# A lower bound for every wave function made of electron pairs in fixed orbitals: 6 electrons in 6 orbitals of cyclopropenone with its C3–C4 bond stretched to 1.50 Å

Cyclopropenone (C₃H₂O, SMILES O=C1C=C1, with its heavy atoms numbered from the left), with its C3–C4 bond stretched from 1.35 to 1.50 Å. Bond lengths in Å: C2–C3, C2–C4 1.44; C4–H6 1.06. We keep 6 electrons in 6 localized RHF/6-31G orbitals, and freeze the other 22. Filled in the mean field: 1 = σ(C2–C4), 2 = σ(C4–H6), 3 = π(C2–C3–C4). Empty: 4 = π*(C3–C4), 5 = σ*(C2–C4), 6 = σ*(C4–H6). Only h_pp and the Coulomb and exchange integrals are kept, as no others matter below.

H = Σ h_pq E_pq + ½ Σ (pq|rs) (E_pq E_rs − δ_qr E_ps), where E_pq = a†_p↑ a_q↑ + a†_p↓ a_q↓. It is defined by these rounded integrals, in units of 10 millihartree, with h_pq = h_qp and (pq|rs) = (qp|rs) = (rs|pq). Any others are zero.
h11 = −309, h22 = −293, h33 = −236, h44 = −215, h55 = −206, h66 = −194
(11|11) = 69, (11|22) = 40, (11|33) = 42, (11|44) = 41, (11|55) = 63, (11|66) = 39, (22|22) = 70, (22|33) = 34, (22|44) = 39, (22|55) = 39, (22|66) = 66, (33|33) = 41, (33|44) = 43, (33|55) = 41, (33|66) = 33, (44|44) = 48, (44|55) = 40, (44|66) = 38, (55|55) = 63, (55|66) = 39, (66|66) = 67
(12|12) = 2, (13|13) = 3, (14|14) = 2, (15|15) = 15, (16|16) = 2, (23|23) = 2, (24|24) = 3, (25|25) = 2, (26|26) = 16, (34|34) = 12, (35|35) = 1, (36|36) = 1, (45|45) = 2, (46|46) = 2, (56|56) = 2

Proved bounds are rounded outwards, the gaps between them come from the printed numbers, and a number after “at most” is rounded up. Means, estimates and other approximate numbers below are rounded one at a time, so a list of them can miss its exact total in the last digit, and one that shows as zero may just be small.

Let E be the lowest energy of 6 electrons among states in which each of these orbitals is either empty or doubly occupied (seniority zero). They include perfect pairing, the antisymmetrized geminal power and pair coupled cluster in these orbitals, so a lower bound on E limits the expectation value of H in any of those wave functions.

## Pairs as hard-core bosons

Let b_p = a_p↓ a_p↑ and N_p = b_p†b_p, which is 0 or 1. The b of different orbitals commute, and b_p b_p† = 1 − N_p. On these states
H = Σ_p (2 h_pp + (pp|pp)) N_p + Σ_{p<q} (4 (pp|qq) − 2 K_pq) N_p N_q + Σ_{p<q} K_pq (b_p†b_q + b_q†b_p),
with K_pq = (pq|pq). Count departures from the mean-field state Φ by x_i = 1 − N_i for its filled orbitals and x_a = N_a for its empty ones. Then the first two sums are
D = −1046 + 231 x1 + 228 x2 + 137 x3 + 76 x4 + 187 x5 + 193 x6 + 156 x1x2 + 162 x1x3 − 160 x1x4 − 222 x1x5 − 152 x1x6 + 132 x2x3 − 150 x2x4 − 152 x2x5 − 232 x2x6 − 148 x3x4 − 162 x3x5 − 130 x3x6 + 156 x4x5 + 148 x4x6 + 152 x5x6

## A trial state

Moving a pair from i to a raises D by some Δ. If that were the only excitation, it would have the amplitude −t, with t = K/(Δ/2 + √(Δ²/4 + K²)), and would lower the energy by K t. These are the main ones.

| i → a | K | Δ | t | K t |
| --- | --- | --- | --- | --- |
| 1 → 4 | 2 | 147 | 0.014 | 0.03 |
| 1 → 5 | 15 | 196 | 0.076 | 1.14 |
| 1 → 6 | 2 | 272 | 0.007 | 0.01 |
| 2 → 4 | 3 | 154 | 0.019 | 0.06 |
| 2 → 5 | 2 | 263 | 0.008 | 0.02 |
| 2 → 6 | 16 | 189 | 0.084 | 1.34 |
| 3 → 4 | 12 | 65 | 0.1787 | 2.14 |
| 3 → 5 | 1 | 162 | 0.006 | 0.01 |
| 3 → 6 | 1 | 200 | 0.0049999 | 0.00 |

Tuning the amplitudes numerically for the lowest energy gives
ψ = exp(−0.01 b4†b1 − 0.08 b5†b1 − 0.01 b6†b1 − 0.02 b4†b2 − 0.01 b5†b2 − 0.08 b6†b2 − 0.18 b4†b3) Φ.
Summing exactly over its 16 configurations gives ⟨x⟩ ≈ (0.007, 0.007, 0.031, 0.032, 0.006, 0.006). D has the mean −1041.387 and the hops −9.295, both rounded up, so E ≤ −1050.68.

## A nearly linear bound on D

The squares will need a positive multiple of each x, so first get rid of most of D's products. They are large, but they are nearly those of the square of the total charge. With y_i = −x_i and y_a = x_a, the sum Σ y is zero, so we may subtract (Σ λ_p y_p)(Σ y). That takes λ_p + λ_q from the coefficient of each y_p y_q, and λ_p from that of x_p, as x² = x. If every y_p y_q had the same coefficient, taking each λ to be half of it would remove them all. In general we tune the λ numerically for the best final bound, together with the bounds on the products that remain. That tuning allows the square of any combination of the b, or of the b†, and not only the simpler squares in the next section. Tuning the λ, with general squares and nothing rounded, reaches a lower bound of about −1050.87 (computed, not proved). With
λ = (90, 66, 66, 82, 86, 66),
D = −1046 + 141 x1 + 162 x2 + 71 x3 − 6 x4 + 101 x5 + 127 x6 + 6 x1x3 + 12 x1x4 − 46 x1x5 + 4 x1x6 − 2 x2x4 − 100 x2x6 − 10 x3x5 + 2 x3x6 − 12 x4x5
Keep each positive product k_ia x_i x_a whose filled and empty orbitals are joined by a hop, and drop the other positive products. Bound each negative one by its own x, using x_p (1 − x_q) ≥ 0:
−46 x1x5 ≥ −46 x5, −2 x2x4 ≥ −2 x2, −100 x2x6 ≥ −100 x6, −10 x3x5 ≥ −10 x5, −12 x4x5 ≥ −12 x5
That leaves
D ≥ −1046 + 141 x1 + 160 x2 + 71 x3 − 6 x4 + 33 x5 + 27 x6 + 12 x1x4 + 4 x1x6 + 2 x3x6

## Squares that vanish to first order

To first order in its amplitudes, a state like ψ is annihilated by B_i = b_i† + Σ_a t_ia b_a† and by B_a = b_a + Σ_i t_ia b_i. Subtract Σ z_p B_p†B_p from H. Subtract the square of b_i†b_a + t_ia too, with the weight k_ia, which uses up a kept product and costs k_ia t_ia². That removes the hop between i and a exactly if t_ia = K_ia/(z_i + z_a + k_ia). The squares of the B also contain z_p x_p + r_p (1 − x_p), where r_p = Σ_q z_q t_pq², which we round up, and the r are what lowers the bound. A hop c between two filled or two empty orbitals becomes a square when |c| (x_p + x_q) is added, so that is taken from the x too. The z should be as large as all this allows. Subtracting μ Σ y trades the filled orbitals' coefficients against the empty ones'. The numerically tuned value μ = −38 leaves room for
z = (98.8, 118.8, 29.5, 29.7, 68.2, 62.4)
B1 = b1† + (2/140.5) b4† + (15/167) b5† + (2/165.2) b6†
B2 = b2† + (3/148.5) b4† + (2/187) b5† + (16/181.2) b6†
B3 = b3† + (12/59.2) b4† + (1/97.7) b5† + (1/93.9) b6†
B4 = b4 + (2/140.5) b1 + (3/148.5) b2 + (12/59.2) b3
B5 = b5 + (15/167) b1 + (2/187) b2 + (1/97.7) b3
B6 = b6 + (2/165.2) b1 + (16/181.2) b2 + (1/93.9) b3

The squares' cross terms also change the hops between two filled or two empty orbitals, to c = K_pq − Σ_s z_s t_ps t_qs. The table below adds up their unrounded sizes for each orbital, and rounds up. The c are about
1.86 for 1–2, 2.84 for 1–3, 1.81 for 2–3, 1.79 for 4–5, 1.71 for 4–6, 1.78 for 5–6

| orbital | coefficient of x, with μ | z | r | sizes of its leftover hops | what is left |
| --- | --- | --- | --- | --- | --- |
| 1 | 103 | 98.8 | 0.566 | 4.71 | 0.056 |
| 2 | 122 | 118.8 | 0.507 | 3.68 | 0.027 |
| 3 | 33 | 29.5 | 1.235 | 4.66 | 0.075 |
| 4 | 32 | 29.7 | 1.281 | 3.5 | 0.081 |
| 5 | 71 | 68.2 | 0.814 | 3.57 | 0.044 |
| 6 | 65 | 62.4 | 0.945 | 3.49 | 0.055 |

No leftover is negative. The terms k t² add up to at most 0.004. Hence E ≥ −1046 − 0.566 − 0.507 − 1.235 − 1.281 − 0.814 − 0.945 − 0.004 = −1051.352.

The lower bound is at most 0.68 below the upper bound. Evaluating each nonnegative part in ψ shows where that slack lies.

| part | slack |
| --- | --- |
| the squares for the filled orbitals | 0.04 |
| the squares for the empty orbitals | 0.04 |
| the squares for the leftover hops | 0.40 |
| the squares of the b_i†b_a + t | 0.00 |
| the products that were dropped or bounded | 0.17 |
| the leftover terms in x, and rounding | 0.01 |
| rounding of the total and of the rows above | 0.02 |

## Putting the other hops to work

A hop K between two filled or two empty orbitals was paid for by the plain square of b_p + b_q or its adjoint, which doesn't vanish on ψ. Use the square of B_p + B_q instead. It pays for part of the main hops as well, and should win back up to about K Σ_s (t_ps + t_qs)².

| hop | K | estimated gain |
| --- | --- | --- |
| 1–2 | 2 | 0.04 |
| 1–3 | 3 | 0.17 |
| 2–3 | 2 | 0.12 |
| 4–5 | 2 | 0.11 |
| 4–6 | 2 | 0.12 |
| 5–6 | 2 | 0.04 |

Do this for 1–2, 1–3, 2–3, 4–5, 4–6 and 5–6. So subtract Σ Z_pq B_p†B_q, where the matrix Z has z on its diagonal and these K off it, and is positive definite. The amplitudes must now solve Σ_j Z_ij t_ja + Σ_b t_ib Z_ba + k_ia t_ia = K_ia, and r_p = Σ t_pq Z_qs t_sp. With μ = −38, take
z = (103.2, 122.1, 33.7, 32.7, 71.3, 65.4)
B1 = b1† + 0.0084 b4† + 0.0856 b5† + 0.0094 b6†
B2 = b2† + 0.0157 b4† + 0.0084 b5† + 0.0849 b6†
B3 = b3† + 0.1796 b4† + 0.0034 b5† + 0.0043 b6†
B4 = b4 + 0.0084 b1 + 0.0157 b2 + 0.1796 b3
B5 = b5 + 0.0856 b1 + 0.0084 b2 + 0.0034 b3
B6 = b6 + 0.0094 b1 + 0.0849 b2 + 0.0043 b3

The squares' cross terms also change the hops between two filled or two empty orbitals, to c = K_pq − Z_pq − Σ t_ps Z_su t_uq. The table below adds up their unrounded sizes for each orbital, and rounds up. The c are about
−0.13 for 1–2, −0.11 for 1–3, −0.15 for 2–3, −0.16 for 4–5, −0.23 for 4–6, −0.19 for 5–6

| orbital | coefficient of x, with μ | z | r | sizes of its leftover hops | what is left |
| --- | --- | --- | --- | --- | --- |
| 1 | 103 | 103.2 | 0.537 | 0.24 | 0.097 |
| 2 | 122 | 122.1 | 0.494 | 0.28 | 0.114 |
| 3 | 33 | 33.7 | 1.063 | 0.27 | 0.093 |
| 4 | 32 | 32.7 | 1.146 | 0.4 | 0.046 |
| 5 | 71 | 71.3 | 0.77 | 0.36 | 0.11 |
| 6 | 65 | 65.4 | 0.895 | 0.43 | 0.065 |

No leftover is negative. Rounding the amplitudes leaves hops between filled and empty orbitals whose sizes add up to at most 0.032. The terms k t² add up to at most 0.002. Hence E ≥ −1046 − 0.537 − 0.494 − 1.063 − 1.146 − 0.77 − 0.895 − 0.032 − 0.002 = −1050.939.

The lower bound is at most 0.26 below the upper bound. Evaluating each nonnegative part in ψ shows where that slack lies.

| part | slack |
| --- | --- |
| the squares for the filled orbitals | 0.01 |
| the squares for the empty orbitals | 0.01 |
| the squares for the leftover hops | 0.03 |
| the squares of the b_i†b_a + t | 0.00 |
| the products that were dropped or bounded | 0.17 |
| the leftover terms in x, and rounding | 0.04 |

## Testing a natural-orbital functional

Piris's functional PNOF7 prescribes the means of x_p x_q and b_p†b_q directly, without a wave function. Pair the orbitals as 1–5, 2–6 and 3–4, and let φ_p = √(⟨x_p⟩(1 − ⟨x_p⟩)). The two orbitals of a pair are excited together, with ⟨b_i†b_a⟩ = −φ_i. Orbitals of different pairs are excited independently, and yet have ⟨b_p†b_q⟩ = −φ_p φ_q. With ⟨x⟩ = 0.008, 0.009 and 0.038 for the pairs, which is near its minimum, and 0 for any other orbital, its energy is about −1051.24. That is below the bound, so no paired state has these means, and some part of the proof must be negative for them.

| part | value for PNOF7 |
| --- | --- |
| the squares for the filled orbitals | −0.34 |
| the squares for the empty orbitals | −0.26 |
| the squares for the leftover hops | 0.06 |
| the squares of the b_i†b_a + t | 0.00 |
| the products that were dropped or bounded | 0.19 |
| the leftover terms in x, and rounding | 0.04 |
| rounding of the total and of the rows above | 0.01 |

## Result

So, rounding outwards, −1050.94 ≤ E ≤ −1050.68 is proved for this Hamiltonian. The window is 0.26 wide (about 2.6 millihartree), against the 4.68 by which the upper bound lies below the mean-field determinant. Diagonalizing in floating point gives E ≈ −1050.70, which isn't part of the proof.

# The same method for 6 electrons in 6 orbitals of cyclopropenone with its C3–C4 bond stretched to 1.90 Å

Cyclopropenone (C₃H₂O, SMILES O=C1C=C1, with its heavy atoms numbered from the left), with its C3–C4 bond stretched from 1.35 to 1.90 Å. Bond lengths in Å: C2–C3, C2–C4 1.43; C4–H6 1.06. We keep 6 electrons in 6 localized RHF/6-31G orbitals, and freeze the other 22. Filled in the mean field: 1 = σ(C2–C4), 2 = σ(C4–H6), 3 = π(C2–C3–C4). Empty: 4 = π*(C3–C4), 5 = σ*(C2–C4), 6 = σ*(C4–H6). Only h_pp and the Coulomb and exchange integrals are kept, as no others matter below.

H = Σ h_pq E_pq + ½ Σ (pq|rs) (E_pq E_rs − δ_qr E_ps), where E_pq = a†_p↑ a_q↑ + a†_p↓ a_q↓. It is defined by these rounded integrals, in units of 10 millihartree, with h_pq = h_qp and (pq|rs) = (qp|rs) = (rs|pq). Any others are zero.
h11 = −291, h22 = −294, h33 = −225, h44 = −212, h55 = −194, h66 = −193
(11|11) = 64, (11|22) = 40, (11|33) = 40, (11|44) = 40, (11|55) = 59, (11|66) = 39, (22|22) = 70, (22|33) = 33, (22|44) = 38, (22|55) = 37, (22|66) = 65, (33|33) = 39, (33|44) = 39, (33|55) = 41, (33|66) = 31, (44|44) = 45, (44|55) = 39, (44|66) = 36, (55|55) = 65, (55|66) = 36, (66|66) = 67
(12|12) = 2, (13|13) = 3, (14|14) = 3, (15|15) = 12, (16|16) = 2, (23|23) = 2, (24|24) = 3, (25|25) = 2, (26|26) = 15, (34|34) = 11, (35|35) = 2, (36|36) = 1, (45|45) = 2, (46|46) = 2, (56|56) = 1

Let E be the lowest energy of 6 electrons among states in which each of these orbitals is either empty or doubly occupied (seniority zero).

## Pairs as hard-core bosons

On these states
H = Σ_p (2 h_pp + (pp|pp)) N_p + Σ_{p<q} (4 (pp|qq) − 2 K_pq) N_p N_q + Σ_{p<q} K_pq (b_p†b_q + b_q†b_p),
with K_pq = (pq|pq). Count departures from the mean-field state Φ by x_i = 1 − N_i for its filled orbitals and x_a = N_a for its empty ones. Then the first two sums are
D = −1009 + 208 x1 + 234 x2 + 129 x3 + 55 x4 + 193 x5 + 185 x6 + 156 x1x2 + 154 x1x3 − 154 x1x4 − 212 x1x5 − 152 x1x6 + 128 x2x3 − 146 x2x4 − 144 x2x5 − 230 x2x6 − 134 x3x4 − 160 x3x5 − 122 x3x6 + 152 x4x5 + 140 x4x6 + 142 x5x6

## A trial state

| i → a | K | Δ | t | K t |
| --- | --- | --- | --- | --- |
| 1 → 4 | 3 | 109 | 0.028 | 0.08 |
| 1 → 5 | 12 | 189 | 0.063 | 0.76 |
| 1 → 6 | 2 | 241 | 0.008 | 0.02 |
| 2 → 4 | 3 | 143 | 0.021 | 0.06 |
| 2 → 5 | 2 | 283 | 0.007 | 0.01 |
| 2 → 6 | 15 | 189 | 0.0789 | 1.18 |
| 3 → 4 | 11 | 50 | 0.210 | 2.31 |
| 3 → 5 | 2 | 162 | 0.012 | 0.02 |
| 3 → 6 | 1 | 192 | 0.005 | 0.01 |

Tuning the amplitudes numerically for the lowest energy gives
ψ = exp(−0.02 b4†b1 − 0.06 b5†b1 − 0.01 b6†b1 − 0.02 b4†b2 − 0.01 b5†b2 − 0.08 b6†b2 − 0.21 b4†b3 − 0.01 b5†b3) Φ.
Summing exactly over its 19 configurations gives ⟨x⟩ ≈ (0.004, 0.007, 0.042, 0.043, 0.004, 0.006). D has the mean −1004.847 and the hops −8.515, both rounded up, so E ≤ −1013.36.

## A nearly linear bound on D

With y_i = −x_i and y_a = x_a, the sum Σ y is zero, so we may subtract (Σ λ_p y_p)(Σ y). Tuning the λ, with general squares and nothing rounded, reaches a lower bound of about −1013.52 (computed, not proved). With
λ = (87, 69, 59, 75, 77, 65),
D = −1009 + 121 x1 + 165 x2 + 70 x3 − 20 x4 + 116 x5 + 120 x6 + 8 x1x3 + 8 x1x4 − 48 x1x5 − 2 x2x4 + 2 x2x5 − 96 x2x6 − 24 x3x5 + 2 x3x6
Keep each positive product k_ia x_i x_a whose filled and empty orbitals are joined by a hop, and drop the other positive products. Bound each negative one by its own x, using x_p (1 − x_q) ≥ 0:
−48 x1x5 ≥ −48 x5, −2 x2x4 ≥ −2 x2, −96 x2x6 ≥ −96 x6, −24 x3x5 ≥ −24 x5
That leaves
D ≥ −1009 + 121 x1 + 163 x2 + 70 x3 − 20 x4 + 44 x5 + 24 x6 + 8 x1x4 + 2 x2x5 + 2 x3x6

## Squares that vanish to first order

Subtract Σ z_p B_p†B_p from H. Subtract the square of b_i†b_a + t_ia too, with the weight k_ia, which uses up a kept product and costs k_ia t_ia². That removes the hop between i and a exactly if t_ia = K_ia/(z_i + z_a + k_ia). The numerically tuned value μ = −44 leaves room for
z = (72.9, 115.7, 22.8, 22, 85.8, 66.2)
B1 = b1† + (3/102.9) b4† + (12/158.7) b5† + (2/139.1) b6†
B2 = b2† + (3/137.7) b4† + (2/203.5) b5† + (15/181.9) b6†
B3 = b3† + (11/44.8) b4† + (2/108.6) b5† + (1/91) b6†
B4 = b4 + (3/102.9) b1 + (3/137.7) b2 + (11/44.8) b3
B5 = b5 + (12/158.7) b1 + (2/203.5) b2 + (2/108.6) b3
B6 = b6 + (2/139.1) b1 + (15/181.9) b2 + (1/91) b3

The squares' cross terms also change the hops between two filled or two empty orbitals, to c = K_pq − Σ_s z_s t_ps t_qs. The table below adds up their unrounded sizes for each orbital, and rounds up. The c are about
1.84 for 1–2, 2.71 for 1–3, 1.81 for 2–3, 1.71 for 4–5, 1.70 for 4–6, 0.82 for 5–6

| orbital | coefficient of x, with μ | z | r | sizes of its leftover hops | what is left |
| --- | --- | --- | --- | --- | --- |
| 1 | 77 | 72.9 | 0.523 | 4.56 | 0.063 |
| 2 | 119 | 115.7 | 0.469 | 3.66 | 0.109 |
| 3 | 26 | 22.8 | 1.364 | 4.52 | 0.044 |
| 4 | 24 | 22 | 1.492 | 3.42 | 0.072 |
| 5 | 88 | 85.8 | 0.436 | 2.54 | 0.096 |
| 6 | 68 | 66.2 | 0.805 | 2.53 | 0.075 |

No leftover is negative. The terms k t² add up to at most 0.008. Hence E ≥ −1009 − 0.523 − 0.469 − 1.364 − 1.492 − 0.436 − 0.805 − 0.008 = −1014.097.

The lower bound is at most 0.74 below the upper bound.

| part | slack |
| --- | --- |
| the squares for the filled orbitals | 0.06 |
| the squares for the empty orbitals | 0.07 |
| the squares for the leftover hops | 0.47 |
| the squares of the b_i†b_a + t | 0.00 |
| the products that were dropped or bounded | 0.12 |
| the leftover terms in x, and rounding | 0.01 |
| rounding of the total and of the rows above | 0.01 |

## Putting the other hops to work

A hop K between two filled or two empty orbitals was paid for by the plain square of b_p + b_q or its adjoint, which doesn't vanish on ψ. Use the square of B_p + B_q instead.

| hop | K | estimated gain |
| --- | --- | --- |
| 1–2 | 2 | 0.04 |
| 1–3 | 3 | 0.25 |
| 2–3 | 2 | 0.16 |
| 4–5 | 2 | 0.16 |
| 4–6 | 2 | 0.16 |
| 5–6 | 1 | 0.02 |

Do this for 1–2, 1–3, 2–3, 4–5, 4–6 and 5–6. So subtract Σ Z_pq B_p†B_q, where the matrix Z has z on its diagonal and these K off it, and is positive definite. The amplitudes must now solve Σ_j Z_ij t_ja + Σ_b t_ib Z_ba + k_ia t_ia = K_ia, and r_p = Σ t_pq Z_qs t_sp. With μ = −45, take
z = (76.1, 118.1, 25.7, 25.7, 88.9, 69.3)
B1 = b1† + 0.0197 b4† + 0.0721 b5† + 0.0118 b6†
B2 = b2† + 0.0164 b4† + 0.0082 b5† + 0.0797 b6†
B3 = b3† + 0.2116 b4† + 0.0117 b5† + 0.0038 b6†
B4 = b4 + 0.0197 b1 + 0.0164 b2 + 0.2116 b3
B5 = b5 + 0.0721 b1 + 0.0082 b2 + 0.0117 b3
B6 = b6 + 0.0118 b1 + 0.0797 b2 + 0.0038 b3

The squares' cross terms also change the hops between two filled or two empty orbitals, to c = K_pq − Z_pq − Σ t_ps Z_su t_uq. The table below adds up their unrounded sizes for each orbital, and rounds up. The c are about
−0.14 for 1–2, −0.22 for 1–3, −0.16 for 2–3, −0.24 for 4–5, −0.24 for 4–6, −0.16 for 5–6

| orbital | coefficient of x, with μ | z | r | sizes of its leftover hops | what is left |
| --- | --- | --- | --- | --- | --- |
| 1 | 76 | 76.1 | 0.491 | 0.36 | 0.031 |
| 2 | 118 | 118.1 | 0.461 | 0.3 | 0.061 |
| 3 | 25 | 25.7 | 1.178 | 0.38 | 0.098 |
| 4 | 25 | 25.7 | 1.253 | 0.48 | 0.073 |
| 5 | 89 | 88.9 | 0.415 | 0.4 | 0.115 |
| 6 | 69 | 69.3 | 0.767 | 0.4 | 0.067 |

No leftover is negative. Rounding the amplitudes leaves hops between filled and empty orbitals whose sizes add up to at most 0.025. The terms k t² add up to at most 0.004. Hence E ≥ −1009 − 0.491 − 0.461 − 1.178 − 1.253 − 0.415 − 0.767 − 0.025 − 0.004 = −1013.594.

The lower bound is at most 0.24 below the upper bound.

| part | slack |
| --- | --- |
| the squares for the filled orbitals | 0.02 |
| the squares for the empty orbitals | 0.02 |
| the squares for the leftover hops | 0.04 |
| the squares of the b_i†b_a + t | 0.00 |
| the products that were dropped or bounded | 0.12 |
| the leftover terms in x, and rounding | 0.04 |

## Testing a natural-orbital functional

Piris's functional PNOF7 prescribes the means of x_p x_q and b_p†b_q directly, without a wave function. Pair the orbitals as 1–5, 2–6 and 3–4, and let φ_p = √(⟨x_p⟩(1 − ⟨x_p⟩)). With ⟨x⟩ = 0.006, 0.008 and 0.053 for the pairs, which is near its minimum, and 0 for any other orbital, its energy is about −1013.92. That is below the bound, so no paired state has these means, and some part of the proof must be negative for them.

| part | value for PNOF7 |
| --- | --- |
| the squares for the filled orbitals | −0.36 |
| the squares for the empty orbitals | −0.26 |
| the squares for the leftover hops | 0.09 |
| the squares of the b_i†b_a + t | 0.00 |
| the products that were dropped or bounded | 0.15 |
| the leftover terms in x, and rounding | 0.04 |
| rounding of the total and of the rows above | 0.01 |

## Result

So, rounding outwards, −1013.60 ≤ E ≤ −1013.36 is proved for this Hamiltonian. The window is 0.24 wide (about 2.4 millihartree), against the 4.36 by which the upper bound lies below the mean-field determinant. Diagonalizing in floating point gives E ≈ −1013.37, which isn't part of the proof.

# The same method for 4 electrons in 8 orbitals of TiH₄

TiH₄, tetrahedral at the metal. Bond lengths in Å: Ti–H3, Ti–H4 1.73. We keep 4 electrons in 8 localized RHF/def2-SVP orbitals, and freeze the other 22. Filled in the mean field: 1 = σ(Ti–H3), 2 = σ(Ti–H4). Empty: 3 = dz²(Ti), 4 = σ*(Ti–H3), 5 = σ*(Ti–H4), 6 = outer σ(H3–Ti–H4), 7 = outer σ′(H3–Ti–H4), 8 = outer σ′′(H3–Ti–H4). Outer orbitals lie beyond the valence shells. Only h_pp and the Coulomb and exchange integrals are kept, as no others matter below.

H = Σ h_pq E_pq + ½ Σ (pq|rs) (E_pq E_rs − δ_qr E_ps), where E_pq = a†_p↑ a_q↑ + a†_p↓ a_q↓. It is defined by these rounded integrals, in units of 10 millihartree, with h_pq = h_qp and (pq|rs) = (qp|rs) = (rs|pq). Any others are zero.
h11 = −148, h22 = −148, h33 = −135, h44 = −113, h55 = −113, h66 = −67, h77 = −59, h88 = −47
(11|11) = 53, (11|22) = 24, (11|33) = 36, (11|44) = 41, (11|55) = 30, (11|66) = 32, (11|77) = 30, (11|88) = 35, (22|22) = 53, (22|33) = 36, (22|44) = 30, (22|55) = 41, (22|66) = 32, (22|77) = 30, (22|88) = 35, (33|33) = 64, (33|44) = 47, (33|55) = 47, (33|66) = 30, (33|77) = 28, (33|88) = 29, (44|44) = 46, (44|55) = 39, (44|66) = 31, (44|77) = 28, (44|88) = 30, (55|55) = 46, (55|66) = 31, (55|77) = 28, (55|88) = 30, (66|66) = 30, (66|77) = 26, (66|88) = 29, (77|77) = 26, (77|88) = 27, (88|88) = 34
(13|13) = 1, (14|14) = 11, (15|15) = 1, (16|16) = 4, (17|17) = 3, (18|18) = 5, (23|23) = 1, (24|24) = 1, (25|25) = 11, (26|26) = 4, (27|27) = 3, (28|28) = 5, (34|34) = 1, (35|35) = 1, (36|36) = 1, (45|45) = 2, (46|46) = 5, (47|47) = 3, (48|48) = 2, (56|56) = 5, (57|57) = 3, (58|58) = 2, (67|67) = 3, (68|68) = 3, (78|78) = 1

Let E be the lowest energy of 4 electrons among states in which each of these orbitals is either empty or doubly occupied (seniority zero).

## Pairs as hard-core bosons

On these states
H = Σ_p (2 h_pp + (pp|pp)) N_p + Σ_{p<q} (4 (pp|qq) − 2 K_pq) N_p N_q + Σ_{p<q} K_pq (b_p†b_q + b_q†b_p),
with K_pq = (pq|pq). Count departures from the mean-field state Φ by x_i = 1 − N_i for its filled orbitals and x_a = N_a for its empty ones. Then the first two sums are
D = −390 + 147 x1 + 147 x2 + 78 x3 + 80 x4 + 80 x5 + 136 x6 + 136 x7 + 200 x8 + 96 x1x2 − 142 x1x3 − 142 x1x4 − 118 x1x5 − 120 x1x6 − 114 x1x7 − 130 x1x8 − 142 x2x3 − 118 x2x4 − 142 x2x5 − 120 x2x6 − 114 x2x7 − 130 x2x8 + 186 x3x4 + 186 x3x5 + 118 x3x6 + 112 x3x7 + 116 x3x8 + 152 x4x5 + 114 x4x6 + 106 x4x7 + 116 x4x8 + 114 x5x6 + 106 x5x7 + 116 x5x8 + 98 x6x7 + 110 x6x8 + 106 x7x8

## A trial state

Of the twelve excitations with a nonzero K, we keep only the ten with the largest t.

| i → a | K | Δ | t | K t |
| --- | --- | --- | --- | --- |
| 1 → 3 | 1 | 83 | 0.012 | 0.01 |
| 1 → 4 | 11 | 85 | 0.127 | 1.40 |
| 1 → 6 | 4 | 163 | 0.025 | 0.10 |
| 1 → 7 | 3 | 169 | 0.018 | 0.05 |
| 1 → 8 | 5 | 217 | 0.023 | 0.12 |
| 2 → 3 | 1 | 83 | 0.012 | 0.01 |
| 2 → 5 | 11 | 85 | 0.127 | 1.40 |
| 2 → 6 | 4 | 163 | 0.025 | 0.10 |
| 2 → 7 | 3 | 169 | 0.018 | 0.05 |
| 2 → 8 | 5 | 217 | 0.023 | 0.12 |

Tuning the amplitudes numerically for the lowest energy gives
ψ = exp(−0.01 b3†b1 − 0.12 b4†b1 − 0.02 b6†b1 − 0.01 b7†b1 − 0.02 b8†b1 − 0.01 b3†b2 − 0.12 b5†b2 − 0.02 b6†b2 − 0.01 b7†b2 − 0.02 b8†b2) Φ.
Summing exactly over its 26 configurations gives ⟨x⟩ ≈ (0.015, 0.015, 0.000, 0.014, 0.014, 0.001, 0.000, 0.001). D has the mean −387.238 and the hops −5.973, both rounded up, so E ≤ −393.21.

## A nearly linear bound on D

With y_i = −x_i and y_a = x_a, the sum Σ y is zero, so we may subtract (Σ λ_p y_p)(Σ y). Tuning the λ, with general squares and nothing rounded, reaches a lower bound of about −393.33 (computed, not proved). With
λ = (48, 48, 74, 70, 70, 44, 36, 46),
D = −390 + 99 x1 + 99 x2 + 4 x3 + 10 x4 + 10 x5 + 92 x6 + 100 x7 + 154 x8 − 20 x1x3 − 24 x1x4 − 28 x1x6 − 30 x1x7 − 36 x1x8 − 20 x2x3 − 24 x2x5 − 28 x2x6 − 30 x2x7 − 36 x2x8 + 42 x3x4 + 42 x3x5 + 2 x3x7 − 4 x3x8 + 12 x4x5 + 18 x6x7 + 20 x6x8 + 24 x7x8
Drop the positive products. Bound each negative one by its own x, using x_p (1 − x_q) ≥ 0:
−20 x1x3 ≥ −20 x3, −24 x1x4 ≥ −24 x4, −28 x1x6 ≥ −28 x6, −30 x1x7 ≥ −30 x7, −36 x1x8 ≥ −36 x8, −20 x2x3 ≥ −20 x3, −24 x2x5 ≥ −24 x5, −28 x2x6 ≥ −28 x6, −30 x2x7 ≥ −30 x7, −36 x2x8 ≥ −36 x8, −4 x3x8 ≥ −4 x3
That leaves
D ≥ −390 + 99 x1 + 99 x2 − 40 x3 − 14 x4 − 14 x5 + 36 x6 + 40 x7 + 82 x8

## Squares that vanish to first order

Subtract Σ z_p B_p†B_p from H. That removes the hop between i and a exactly if t_ia = K_ia/(z_i + z_a). The numerically tuned value μ = −59 leaves room for
z = (40.5, 40.5, 16.1, 33.6, 33.6, 78.6, 89.3, 133.4)
B1 = b1† + (1/56.6) b3† + (11/74.1) b4† + (1/74.1) b5† + (4/119.1) b6† + (3/129.8) b7† + (5/173.9) b8†
B2 = b2† + (1/56.6) b3† + (1/74.1) b4† + (11/74.1) b5† + (4/119.1) b6† + (3/129.8) b7† + (5/173.9) b8†
B3 = b3 + (1/56.6) b1 + (1/56.6) b2
B4 = b4 + (11/74.1) b1 + (1/74.1) b2
B5 = b5 + (1/74.1) b1 + (11/74.1) b2
B6 = b6 + (4/119.1) b1 + (4/119.1) b2
B7 = b7 + (3/129.8) b1 + (3/129.8) b2
B8 = b8 + (5/173.9) b1 + (5/173.9) b2

The squares' cross terms also change the hops between two filled or two empty orbitals, to c = K_pq − Σ_s z_s t_ps t_qs. The table below adds up their unrounded sizes for each orbital, and rounds up. The c are about
−0.39 for 1–2, 0.88 for 3–4, 0.88 for 3–5, 0.95 for 3–6, −0.03 for 3–7, −0.04 for 3–8, 1.84 for 4–5, 4.78 for 4–6, 2.85 for 4–7, 1.81 for 4–8, 4.78 for 5–6, 2.85 for 5–7, 1.81 for 5–8, 2.94 for 6–7, 2.92 for 6–8, 0.95 for 7–8

| orbital | coefficient of x, with μ | z | r | sizes of its leftover hops | what is left |
| --- | --- | --- | --- | --- | --- |
| 1 | 40 | 40.5 | 0.999 | 0.39 | 0.109 |
| 2 | 40 | 40.5 | 0.999 | 0.39 | 0.109 |
| 3 | 19 | 16.1 | 0.026 | 2.8 | 0.126 |
| 4 | 45 | 33.6 | 0.9 | 12.17 | 0.13 |
| 5 | 45 | 33.6 | 0.9 | 12.17 | 0.13 |
| 6 | 95 | 78.6 | 0.092 | 16.38 | 0.112 |
| 7 | 99 | 89.3 | 0.044 | 9.62 | 0.124 |
| 8 | 141 | 133.4 | 0.067 | 7.54 | 0.127 |

No leftover is negative. Hence E ≥ −390 − 0.999 − 0.999 − 0.026 − 0.9 − 0.9 − 0.092 − 0.044 − 0.067 = −394.027.

The lower bound is at most 0.82 below the upper bound.

| part | slack |
| --- | --- |
| the squares for the filled orbitals | 0.13 |
| the squares for the empty orbitals | 0.15 |
| the squares for the leftover hops | 0.47 |
| the products that were dropped or bounded | 0.06 |
| the leftover terms in x, and rounding | 0.01 |

## Putting the other hops to work

A hop K between two filled or two empty orbitals was paid for by the plain square of b_p + b_q or its adjoint, which doesn't vanish on ψ. Use the square of B_p + B_q instead.

| hop | K | estimated gain |
| --- | --- | --- |
| 3–4 | 1 | 0.03 |
| 3–5 | 1 | 0.03 |
| 3–6 | 1 | 0.01 |
| 4–5 | 2 | 0.10 |
| 4–6 | 5 | 0.18 |
| 4–7 | 3 | 0.09 |
| 4–8 | 2 | 0.07 |
| 5–6 | 5 | 0.18 |
| 5–7 | 3 | 0.09 |
| 5–8 | 2 | 0.07 |
| 6–7 | 3 | 0.02 |
| 6–8 | 3 | 0.02 |
| 7–8 | 1 | 0.01 |

Do this for 3–4, 3–5, 4–5, 4–6, 4–7, 4–8, 5–6, 5–7, 5–8, 6–7 and 6–8, and skip any hop whose estimate is under 5% of the largest. So subtract Σ Z_pq B_p†B_q, where the matrix Z has z on its diagonal and these K off it, and is positive definite. The amplitudes must now solve Σ_j Z_ij t_ja + Σ_b t_ib Z_ba = K_ia, and r_p = Σ t_pq Z_qs t_sp. With μ = −70, take
z = (29.7, 29.7, 28.8, 56, 56, 104.7, 108.8, 150.7)
B1 = b1† + 0.0148 b3† + 0.1254 b4† + 0.0059 b5† + 0.0239 b6† + 0.0183 b7† + 0.0259 b8†
B2 = b2† + 0.0148 b3† + 0.0059 b4† + 0.1254 b5† + 0.0239 b6† + 0.0183 b7† + 0.0259 b8†
B3 = b3 + 0.0148 b1 + 0.0148 b2
B4 = b4 + 0.1254 b1 + 0.0059 b2
B5 = b5 + 0.0059 b1 + 0.1254 b2
B6 = b6 + 0.0239 b1 + 0.0239 b2
B7 = b7 + 0.0183 b1 + 0.0183 b2
B8 = b8 + 0.0259 b1 + 0.0259 b2

The squares' cross terms also change the hops between two filled or two empty orbitals, to c = K_pq − Z_pq − Σ t_ps Z_su t_uq. The table below adds up their unrounded sizes for each orbital, and rounds up. The c are about
−0.39 for 1–2, −0.06 for 3–4, −0.06 for 3–5, 0.98 for 3–6, −0.02 for 3–7, −0.02 for 3–8, −0.04 for 4–5, −0.09 for 4–6, −0.07 for 4–7, −0.10 for 4–8, −0.09 for 5–6, −0.07 for 5–7, −0.10 for 5–8, −0.03 for 6–7, −0.04 for 6–8, 0.97 for 7–8

| orbital | coefficient of x, with μ | z | r | sizes of its leftover hops | what is left |
| --- | --- | --- | --- | --- | --- |
| 1 | 29 | 29.7 | 1.159 | 0.39 | 0.069 |
| 2 | 29 | 29.7 | 1.159 | 0.39 | 0.069 |
| 3 | 30 | 28.8 | 0.014 | 1.14 | 0.074 |
| 4 | 56 | 56 | 0.469 | 0.37 | 0.099 |
| 5 | 56 | 56 | 0.469 | 0.37 | 0.099 |
| 6 | 106 | 104.7 | 0.034 | 1.23 | 0.104 |
| 7 | 110 | 108.8 | 0.02 | 1.16 | 0.06 |
| 8 | 152 | 150.7 | 0.04 | 1.24 | 0.1 |

No leftover is negative. Rounding the amplitudes leaves hops between filled and empty orbitals whose sizes add up to at most 0.028. Hence E ≥ −390 − 1.159 − 1.159 − 0.014 − 0.469 − 0.469 − 0.034 − 0.02 − 0.04 − 0.028 = −393.392.

The lower bound is at most 0.19 below the upper bound.

| part | slack |
| --- | --- |
| the squares for the filled orbitals | 0.02 |
| the squares for the empty orbitals | 0.04 |
| the squares for the leftover hops | 0.02 |
| the products that were dropped or bounded | 0.06 |
| the leftover terms in x, and rounding | 0.04 |
| rounding of the total and of the rows above | 0.01 |

## Testing a natural-orbital functional

Piris's functional PNOF7 prescribes the means of x_p x_q and b_p†b_q directly, without a wave function. Pair the orbitals as 1–4 and 2–5, and let φ_p = √(⟨x_p⟩(1 − ⟨x_p⟩)). With ⟨x⟩ = 0.017 and 0.017 for the pairs, which is near its minimum, and 0 for any other orbital, its energy is about −392.93. That is above the proved bound, so this test doesn't rule these means out.

## Result

So, rounding outwards, −393.40 ≤ E ≤ −393.21 is proved for this Hamiltonian. The window is 0.19 wide (about 1.9 millihartree), against the 3.21 by which the upper bound lies below the mean-field determinant. Diagonalizing in floating point gives E ≈ −393.23, which isn't part of the proof.